Free energy of a spin-1/2 Heisenberg cluster of seven sites

Quantum spins a, b, c, d, e, f, g of size 1/2 have H = ΣJ S·S′ = a·b + a·c + a·e + a·f − 2 (b·e + c·d + c·f + d·g + f·g). With ħ and Boltzmann's constant 1, bound F = −T ln Z at T = 2.

Bounds are rounded outwards (lower ones down, upper ones up), and the gaps between them come from the printed numbers.

There are 2⁷ = 128 states. With X = S(S + 1) = 3/4, the means mₙ of Hⁿ over them are m₁ = 0, m₂ = ΣJ²XX′/3 = (4×(3/4)² + 5×4×(3/4)²)/3 = 9/2 and, with two triangles, abe and acf, m₃ = (2/3)ΣΠ(JX) − ΣJ³XX′/6 = (2/3)(−2×27/32) − (−81/4)/6 = 9/4. Exact integer traces give the next ones as 1743/32, 1245/16, 61629/64, 312795/128.

Adding angular momenta, a·(b + c + e + f) ≥ −3/2, −2 b·e ≥ −1/2, −2 d·(c + g) ≥ −1 and −2 f·(c + g) ≥ −1, so H ≥ −4. Likewise a·(b + c + e + f) ≤ 1, −2 b·e ≤ 3/2, −2 d·(c + g) ≤ 2 and −2 f·(c + g) ≤ 2, so H ≤ 13/2.

Z/128 is the mean over the spectrum of φ(x) = exp(−(1/2)x), whose derivatives alternate in sign. A Gauss, Radau or Lobatto rule replaces the spectrum by a few weighted nodes with the same first K moments. It fixes none, one or both of those two ends as nodes, and the others are the roots of an orthogonal polynomial. By Hermite's remainder it overestimates Z if it has a node at −4, and otherwise underestimates it.
K = 2: Radau gives (9/41) φ(−4) + (32/41) φ(9/8) ≈ 1.6220 + 0.4447, so F ≥ −11.156.
   Radau gives (169/187) φ(−9/13) + (18/187) φ(13/2) ≈ 1.2775 + 0.0037, so F ≤ −10.199.
K = 3: Lobatto gives (207/1330) φ(−4) + 0.8001 φ(18/43) + (162/3661) φ(13/2) ≈ 1.150 + 0.649 + 0.002, so F ≥ −10.881.
   Gauss, from the roots of 2x² − x − 9, gives 0.5585 φ((1 − √73)/4) + 0.4415 φ((1 + √73)/4) ≈ 1.434 + 0.134, so F ≤ −10.603.
K = 4: Radau, from the roots of 1296x² − 3472x − 2655, gives 0.09938 φ(−4) + 0.6566 φ(−0.6208) + 0.2440 φ(3.300) ≈ 0.7343 + 0.8956 + 0.0469, so F ≥ −10.738.
   Radau, from the roots of 3312x² + 2933x − 11727, gives 0.4134 φ(−2.376) + 0.5650 φ(1.490) + 0.02157 φ(13/2) ≈ 1.356 + 0.268 + 0.001, so F ≤ −10.675.
K = 5: Lobatto, from the roots of 472528x² − 648216x − 1226595, gives 0.08218 φ(−4) + 0.5581 φ(−1.065) + 0.3483 φ(2.437) + 0.01144 φ(13/2) ≈ 0.607 + 0.951 + 0.103 + 0.0004, so F ≥ −10.720.
   Gauss, from the roots of x³ − 1.2224x² − 11.493x + 3.2507, gives 0.2473 φ(−2.988) + 0.6076 φ(0.2765) + 0.1451 φ(3.934) ≈ 1.102 + 0.529 + 0.020, so F ≤ −10.706.
K = 6: Radau, from the roots of x³ − 4.18239x² − 3.56307x + 9.31462, gives 0.067592 φ(−4) + 0.40859 φ(−1.612) + 0.44386 φ(1.2799) + 0.079955 φ(4.515) ≈ 0.4994 + 0.9148 + 0.2341 + 0.0084, so F ≥ −10.714.
   Radau, from the roots of x³ + 0.49171x² − 9.9750x − 2.8185, gives 0.18290 φ(−3.275) + 0.57683 φ(−0.2809) + 0.23305 φ(3.064) + 0.0072196 φ(13/2) ≈ 0.9405 + 0.6638 + 0.0504 + 0.0003, so F ≤ −10.711.

Twenty traces took <0.01 s. Gaps are relative to −T ln 128 − F, which is 1.01 at the last row's midpoint.
K | F ≥ | F ≤ | gap
6 | −10.7138 | −10.7115 | 0.23%
7 | −10.71312 | −10.71279 | 0.033%
8 | −10.712970 | −10.712925 | 0.0045%
9 | −10.7129551 | −10.7129496 | 0.00054%
10 | −10.71295173 | −10.71295117 | 5.5×10⁻⁵%
For the lower bound at K = 6, the bond-by-bond floor −11/2 gives −10.7156, and the floor −3.95 from a certified diagonalization gives −10.7137.

The susceptibility has χT = tr M²e^(−H/T)/Z, with M = ΣSᶻ. The same rules bound that trace, on the spectrum weighted by M², and it is divided by the opposite bound on Z. The mean of M² over all states is ΣX/3 = 7/4, that of M²H is (2/9)ΣJXX′ = −3/4, and higher powers of H give 7, −87/16, 9329/128, −7691/128. With K = 12:
T | F ≥ | F ≤ | χT ≥ | χT ≤
8 | −39.092 | −39.091 | 1.836 | 1.837
4 | −19.944 | −19.943 | 1.909 | 1.910
2 | −10.713 | −10.712 | 2.019 | 2.020
1 | −6.606 | −6.605 | 2.168 | 2.169
1/2 | −5.026 | −5.025 | 2.411 | 2.417